An off-centre donor in a parabolic well and a perpendicular magnetic field

The confinement has ω_z = 0.5, and B = 3 lies along z. In effective atomic units and without spin, H = ½(p + A)² + 0.125(z − 0.5)² − 1/r, with A = (−1.5y, 1.5x, 0). Enclose E, the lowest level with L_z = m = 0, in the 3D continuum.

Bounds, including intermediate ones, are rounded outwards (lower ones down, upper ones up). Gaps and percentages come from the printed numbers.

In this sector H = H₀ − 1/r with H₀ = ½p² + 1.125ρ² + 0.125z² − 0.125z + 0.03125, where ρ² = x² + y². Its transverse frequency is 1.5. Its spectrum in the sector starts at E₀ = 1.5 + 0.5·0.5 = 1.75.

Dropping the harmonic terms leaves the Coulomb level n = 1, so E ≥ −1/2. By the diamagnetic inequality, 0.27(p + A)² − 1/r ≥ −0.5/0.54. The rest of H is at least 0.859, so E ≥ −0.067. Giving 0.3p² to the attraction puts its level n = 1 at −0.5/0.6. Then H₀ − 0.3p² starts at 1.75·√0.4 ≥ 1.106. Together, E ≥ 0.272. From above, the trial function e^(−λr) with nℓ = 1s has ⟨H⟩ = 0.5λ² − λ + 0.03125 + 2.375/λ², and λ = 1.8 gives E ≤ 0.585.

To prove E ≥ ε, show that H − ε has no negative eigenvalue. For a share t of the kinetic energy, write H − ε = [t(p² + λ²)/2 − 1/r] + W. The bracket is diagonal in the Sturmians, which are Coulomb functions with the common exponent λ and ⟨1/r⟩ = 1. Its entries are tλn − 1, with n = radial nodes + ℓ + 1, so only the first few are negative. If W ≥ 0, then W ≥ WP(PWP)⁻¹PW for any projector P (Aronszajn), and with P on a few Sturmians that leaves a finite matrix. For one function φ, with w = ⟨s, Wφ⟩ on each Sturmian s, the determinant changes sign, so that one negative eigenvalue is lifted, if ⟨φ, Wφ⟩ + Σw²/(tλn − 1) < 0. Sturmians left out of a table have w = 0.

Take t = 0.399, λ = 2.2 and ε = 0.39. Then H₀ − 0.1995p² starts at 1.75·√0.601 ≥ 1.3566. That is at least ε + tλ²/2 = 1.35558, so W ≥ 0. For the single Sturmian φ with nℓ = 1s,
  Wφ = [1.3222/r − 2.77875 + 1.125ρ² + 0.125z² − 0.125z]φ.
The table has each operator's element between s and φ at λ = 1. By scaling, w is their sum with the weights −2.77875/2.2 ≈ −1.26307, 1.125/2.2³ ≈ 0.105654, 0.125/2.2³ ≈ 0.0117393 and −0.125/2.2² ≈ −0.0258264, plus 1.3222 for s = φ.
s (nℓ) | overlap | ρ² | z² | z | w | tλn − 1 | w²/(tλn − 1)
1s | 1 | 2 | 1 | 0 | 0.2822 | −0.1222 | −0.6517
2s | −√2/2 | −3√2 | −3√2/2 | 0 | 0.4200 | 0.7556 | 0.2335
2p | 0 | 0 | 0 | √2 | −0.03652 | 0.7556 | 0.0018
3s | 0 | 2√3 | √3 | 0 | 0.3863 | 1.6334 | 0.09136
3p | 0 | 0 | 0 | −√2/2 | 0.01826 | 1.6334 | 2.0e-4
3d | 0 | −√6 | √6 | 0 | −0.2300 | 1.6334 | 0.03239
4s | 0 | −1 | −1/2 | 0 | −0.1115 | 2.5112 | 0.004951
4d | 0 | 1 | −1 | 0 | 0.09391 | 2.5112 | 0.003512
The last column and ⟨φ, Wφ⟩ = 0.2822 add up to −0.0018 < 0. That lifts the bracket's only negative entry, so E ≥ 0.39.

Now P takes all Sturmians with n ≤ N. The upper bound is Rayleigh–Ritz's in the same shells, with its own λ, and both are checked in interval arithmetic.
N | functions | λ | t | lower | upper | gap/binding | seconds, given λ
1 | 1 | 2.1 | 0.424 | 0.389 | 0.59 | 0.15 | 0.01
2 | 3 | 2.9 | 0.261 | 0.400 | 0.484 | 0.063 | 0.01
3 | 6 | 2.3 | 0.369 | 0.4120 | 0.431 | 0.014 | 0.01
5 | 15 | 2.3 | 0.3684 | 0.4159 | 0.4187 | 0.0021 | 0.02
7 | 28 | 3 | 0.2451 | 0.41734 | 0.41758 | 1.8e-4 | 0.02
10 | 55 | 4 | 0.1495 | 0.4174696 | 0.4174764 | 5.1e-6 | 0.04
14 | 105 | 5 | 0.09945 | 0.417474523 | 0.417474615 | 6.9e-8 | 0.2
λ and t are only roughly tuned in each row, so a row can do worse than an earlier bound. The binding energy obeys 1.332525385 ≤ E₀ − E ≤ 1.332525477, and relative gaps use its lower end. The earlier lower bounds fall short of the best upper one by 69% (free atom), 36% (diamagnetic inequality), 11% (shared kinetic energy) and 2.1% (one-function projection). For a host like CdTe (mass 0.1, permittivity 10) the energy unit is 27.2 meV, so this level lies about 36.2 meV below E₀ at 70.5 T.

Perturbation theory from −1/2 adds 77/32 at first order, and −15523/768 (ℓ = 0), −9/256 (ℓ = 1) and −10/3 (ℓ = 2) at second order. Its total, −21.7, is below the best lower bound by 1660% of the binding energy.

Keeping only the lowest angular momenta, at N = 7 and the same λ, with t searched afresh:
max ℓ | its weight in ψ at N = 14 (uncertified) | lower | upper
0 | 0.9766 | 0.4114 | 0.466
1 | 0.0042 | 0.4119 | 0.463
2 | 0.0183 | 0.41704 | 0.4208
3 | 3.0e-4 | 0.41710 | 0.4201
4 | 5.7e-4 | 0.41732 | 0.41779

The best Ritz function's moments (uncertified), with the first trial's in brackets, are ⟨1/r⟩ ≈ 1.61 (1.80), ⟨ρ²⟩ ≈ 0.491 (0.617), ⟨z²⟩ ≈ 0.420 (0.309) and ⟨z⟩ ≈ 0.0859 (0).

Other levels, bounded the same way:
sector | level | lower | upper | level − E ≥ | ≤
m = −1 | 1 | 0.9125 | 0.9126 | 0.4950 | 0.4952
m = −2 | 1 | 1.0774 | 1.0775 | 0.6599 | 0.6601
m = −3 | 1 | 1.1683 | 1.1684 | 0.7508 | 0.7510

Varying the offset, which leaves E₀ the same:
offset | binding at least | at most
0.05 | 1.3581 | 1.3582
0.3 | 1.3491 | 1.3492
0.5 | 1.3325 | 1.3326
0.65 | 1.3146 | 1.3147